Spectral gap of wires joined as a wheel with five spokes

The wires are AB, AC, AD, AE, AF, BC, BF, CD, DE, EF of length 1. The Hamiltonian is −d²/dx², with ψ continuous and outgoing slopes that add up to zero at each vertex, so λ₁ = 0. Bound the gap λ₂. How far does it fall when a wire is cut at its midpoint?

Bounds are rounded outwards (lower ones down, upper ones up). Percentages and ratios come from the printed bounds.

No single cut disconnects the graph, so rearrangement compares it with a ring of the same length 10: λ₂ ≥ π²/25 ≥ 0.394.

From above, take ψ linear on each wire, with A = 0, B = −8, C = −10, D = 2, E = 11, F = 5.

wire | ℓ | ∫ψ′² | ∫ψ | ∫ψ²
AB | 1 | 64 | −4 | 64/3
AC | 1 | 100 | −5 | 100/3
AD | 1 | 4 | 1 | 4/3
AE | 1 | 121 | 11/2 | 121/3
AF | 1 | 25 | 5/2 | 25/3
BC | 1 | 4 | −9 | 244/3
BF | 1 | 169 | −3/2 | 49/3
CD | 1 | 144 | −4 | 28
DE | 1 | 81 | 13/2 | 49
EF | 1 | 36 | 8 | 67
all | 10 | 748 | 0 | 1039/3

Its mean is zero, so λ₂ ≤ 748/(1039/3) = 2244/1039 ≤ 2.160.

On all such functions, ∫ψ′² − 2.1∫ψ² has the diagonal (1.5, 0.9, 0.9, 0.9, 0.9, 0.9) and the off-diagonals −1.35 for ℓ = 1. Of its pivots 1.50, −0.315, 20.6, 1.76, 0.175, 0.161, one is negative, so these functions' gap exceeds 2.1. The rest of a general ψ vanishes at the vertices, adds its energy without a cross term, and costs at least π². By Cauchy–Schwarz, 1/λ₂ ≤ 1/2.1 + 1/π², so λ₂ ≥ 1.731. Dividing the wires into equal elements, the same two arguments give:

length | nodes | lower | upper | width/upper | time
1 | 6 | 1.77 | 2.16 | 18% | 1 ms
1/2 | 16 | 1.841 | 1.932 | 4.7% | 1 ms
1/4 | 36 | 1.854 | 1.877 | 1.2% | 2 ms
1/8 | 76 | 1.8576 | 1.8631 | 0.30% | 5 ms

On a wire of length ℓ, a solution of energy k² is fixed by its end values, which allows an exact count. The number of levels below k² is Σ⌊kℓ/π⌋ plus the number of negative Gaussian pivots of the vertex matrix with diagonal Σ cot kℓ and off-diagonals −1/sin kℓ.

Here every kℓ is below π, so only the pivots count.

k | pivots, A to F | count
1.3632 | 1.05, −0.360, 10.9, 1.23, 0.00082, 0.00074 | 1
1.3633 | 1.05, −0.361, 10.9, 1.23, −6.4×10⁻⁶, −5.8×10⁻⁶ | 3

The count alone gives 1.85831 ≤ λ₂ ≤ 1.85859, and its lower bound is 4.7 times the first one.

A cut only removes a constraint, so it cannot raise λ₂. The same count is repeated for each wire.

cut | trial ψ at its vertices | new λ₂ ≥ | new λ₂ ≤ | change of midpoint
BF | −8, 5 | 1.0022 | 1.0023 | −46%
CD | −10, 2 | 1.0022 | 1.0023 | −46%
AE | 0, 11 | 1.1993 | 1.1994 | −35%
AC | 0, −10 | 1.1993 | 1.1994 | −35%
DE | 2, 11 | 1.0022 | 1.0023 | −46%
AB | 0, −8 | 1.1993 | 1.1994 | −35%
EF | 11, 5 | 1.0022 | 1.0023 | −46%
AF | 0, 5 | 1.1993 | 1.1994 | −35%
AD | 0, 2 | 1.1993 | 1.1994 | −35%
BC | −8, −10 | 1.0022 | 1.0023 | −46%

Among these, the largest fall is 46%, for BF, CD, DE, EF or BC.